Bounds on the magnetization curve of the mixed-spin (1, 1/2) Heisenberg antiferromagnet on the bond-decorated hexagonal close-packed lattice, J = (2/3, 1)

Spins 1 (A sites) and 1/2 (B and C sites) sit on the infinite hexagonal close-packed lattice with an extra site on every bond. Its 3D cell has 14 sites (A1, A2, B1 to B6, C1 to C6), and B3(0,1,0) is B3 shifted by (0,1,0) cells. Each cell's 24 bonds form two symmetry classes:
class 1, J₁ = 2/3: A1–B3, A1–B3(0,1,0), A1–B4, A1–B4(1,1,0), A1–B6, A1–B6(−1,0,0), A2–B1, A2–B1(−1,0,0), A2–B2, A2–B2(1,1,0), A2–B5, A2–B5(0,−1,0) (making sheets)
class 2, J₂ = 1: A1–C1, A1–C2, A1–C3, A1–C4, A1–C5, A1–C6(−1,0,0), A2–C1(0,−1,1), A2–C2, A2–C3(1,0,1), A2–C4(0,−1,0), A2–C5(0,0,1), A2–C6 (making a connected net)
H = Σ J Sᵢ·Sⱼ − h Σ Sᶻᵢ counts each bond once, with ħ = 1. Bound the ground-state energy per site e at every h ≥ 0, and the field h* at which all spins become polarized.

Decimal bounds and ranges are rounded outwards (lower ends down, upper ends up). Gaps and the trial energy's size come from the rounded bounds.

Let c₁, c₂ be the mean of ⟨S·S⟩ over each class, and m that of ⟨Sᶻ⟩, which by site letter is m = (1/7)m(A) + (3/7)m(B) + (3/7)m(C). Then e = (4/7)c₁ + (6/7)c₂ − hm. A piece with total spin T has Tᶻ ≤ T, so any rising line under its levels, plotted against T, is an operator inequality in Tᶻ. Averaged over the piece's symmetry copies, it holds for these means in any state. S₁, S₂, … are a piece's spins as listed, and a sum of spins shares its letter with its quantum number.

The bond B3–A1 has levels −1, 1/2 at T = 1/2, 3/2, so c₁ ≥ max[−1, (3/2)m(A) + (3/2)m(B) − 7/4].
The bond C1–A1 likewise gives c₂ ≥ max[−1, (3/2)m(A) + (3/2)m(C) − 7/4].
(a) On the four-arm star {A1, B3, C1, C2, C3}, K = S₂+S₃+S₄+S₅ and T = S₁+K give S₁·K = (1/2)T(T+1) − (1/2)K(K+1) − 1. Its lowest level for each T is −2, −3, −1, 2 at T = 0, 1, 2, 3, and Tᶻ averages to m(A) + m(B) + 3m(C). So
  c₁ + 3c₂ ≥ max[−3, 2m(A) + 2m(B) + 6m(C) − 5, 3m(A) + 3m(B) + 9m(C) − 7].
(b) On the six-arm star {A1, B3, B4, B6, B3(0,1,0), B6(−1,0,0), B4(1,1,0)}, K = S₂+…+S₇ and T = S₁+K give S₁·K = (1/2)T(T+1) − (1/2)K(K+1) − 1. Its lowest level for each T is −2, −3, −4, −1, 3 at T = 0, 1, 2, 3, 4, and Tᶻ averages to m(A) + 6m(B). So
  6c₁ ≥ max[−4, 3m(A) + 18m(B) − 10, 4m(A) + 24m(B) − 13].
(c) The six-arm star {A1, C1, C2, C3, C4, C5, C6(−1,0,0)} has the levels of (b), and Tᶻ averages to m(A) + 6m(C). So
  6c₂ ≥ max[−4, 3m(A) + 18m(C) − 10, 4m(A) + 24m(C) − 13].

Minimizing e under these, with c₁ ≤ 1/2, c₂ ≤ 1/2, |m(A)| ≤ 1, |m(B)| ≤ 1/2 and |m(C)| ≤ 1/2, gives a broken line:
h | optimal c₁, c₂ | optimal m(A), m(B), m(C) | e ≥
0 to 4 | −2/3, −2/3 | −1/2, 5/12, 5/12 | −20/21 − (2/7)h
4 to 5 | −1/3, −2/3 | −1/3, 1/2, 7/18 | −16/21 − (1/3)h
5 to 28/5 | −1/6, −1/2 | 0, 1/2, 7/18 | −11/21 − (8/21)h
28/5 to 6 | 1/10, −11/30 | 2/5, 1/2, 11/30 | −9/35 − (3/7)h
6 to 7 | 1/10, −1/6 | 2/5, 1/2, 13/30 | −3/35 − (16/35)h
above 7 | 1/2, 1/2 | 1, 1/2, 1/2 | 5/7 − (4/7)h
As e is concave in h, and its slope is at least −4/7, only the corners need proof, each by a positive combination of the inequalities. For example:
  h = 0: e = (4/7)c₁ + (6/7)c₂ ≥ −8/21 − 4/7 = −20/21
  h = 28/5: e = (8/35)(−m(B)) + (2/35)(c₁ + 3c₂ − 2m(A) − 2m(B) − 6m(C)) + (6/35)(3c₁ − 2m(A) − 12m(B)) + (12/35)(2c₂ − m(A) − 6m(C)) ≥ −4/35 − 2/7 − 39/35 − 8/7 = −93/35
  h = 7: e = (6/7)(−m(B)) + (1/7)(c₁ + 3c₂ − 3m(A) − 3m(B) − 9m(C)) + (1/7)(3c₁ − 2m(A) − 12m(B)) + (1/7)(3c₂ − 2m(A) − 12m(C)) ≥ −3/7 − 1 − 13/14 − 13/14 = −23/7

Trial states give upper bounds. In the cone state the spins have azimuth 0° at A1, 0° at A2, 180° at B1, 180° at B2, 180° at B3, 180° at B4, 180° at B5, 180° at B6, 180° at C1, 180° at C2, 180° at C3, 180° at C4, 180° at C5, 180° at C6 in every cell, and one polar angle θ. So e ≤ −(5/7) sin²θ + (5/7) cos²θ − (4/7)h cos θ, which is least at cos θ = (1/5)h, up to 1.
State 1 has A1 and A2 down and the rest up: c₁ = −1/2, c₂ = −1/2 and m = 2/7, so e ≤ −5/7 − (2/7)h.
State 2 has all spins up: c₁ = 1/2, c₂ = 1/2 and m = 4/7, so e ≤ 5/7 − (4/7)h.

The pieces are added one at a time below. Gaps are relative to 0.714, the size of the trial energy at h = 0. The last column is what the inequalities allow once e is at most the trial energy, before that is rounded.
h | e ≥ from bonds | with (a) | with (b) | with (c) | e ≤ | gap | m over its saturated value
0 | −1.429 | −1.143 | −1.048 | −0.953 | −0.714 (state 1) | 33% | ≤ 0.60
1 | −1.858 | −1.429 | −1.334 | −1.239 | −1.000 (state 1) | 33% | 0.08 to 0.63
2 | −2.286 | −1.715 | −1.620 | −1.524 | −1.285 (state 1) | 33% | 0.29 to 0.67
3 | −2.715 | −2.000 | −1.905 | −1.810 | −1.571 (state 1) | 33% | 0.36 to 0.74
4 | −3.143 | −2.286 | −2.191 | −2.096 | −1.857 (state 1) | 33% | 0.39 to 0.84
5 | −3.572 | −2.715 | −2.477 | −2.429 | −2.142 (state 2) | 40% | 0.41 to 1.00
6 | −4.000 | −3.143 | −2.905 | −2.829 | −2.714 (state 2) | 16% | 0.54 to 1.00

Above h = 7 the lower bound equals the polarized state's energy, so h* ≤ 7. The cone is lower than that state up to h = 5. Small tilts εu, with u = 7, 7, −2, −2, −2, −2, −2, −2, −3, −3, −3, −3, −3, −3 on A1, A2, B1, B2, B3, B4, B5, B6, C1, C2, C3, C4, C5, C6, do better. As Σ(uᵢ − uⱼ)² is 972 and 1200 by class, they change a cell's energy by ε²/2 times hΣSᵢuᵢ² − ΣJSᵢSⱼ(uᵢ − uⱼ)² = 137h − 924, which is negative for h < 924/137. So 6.744 ≤ h* ≤ 7.000.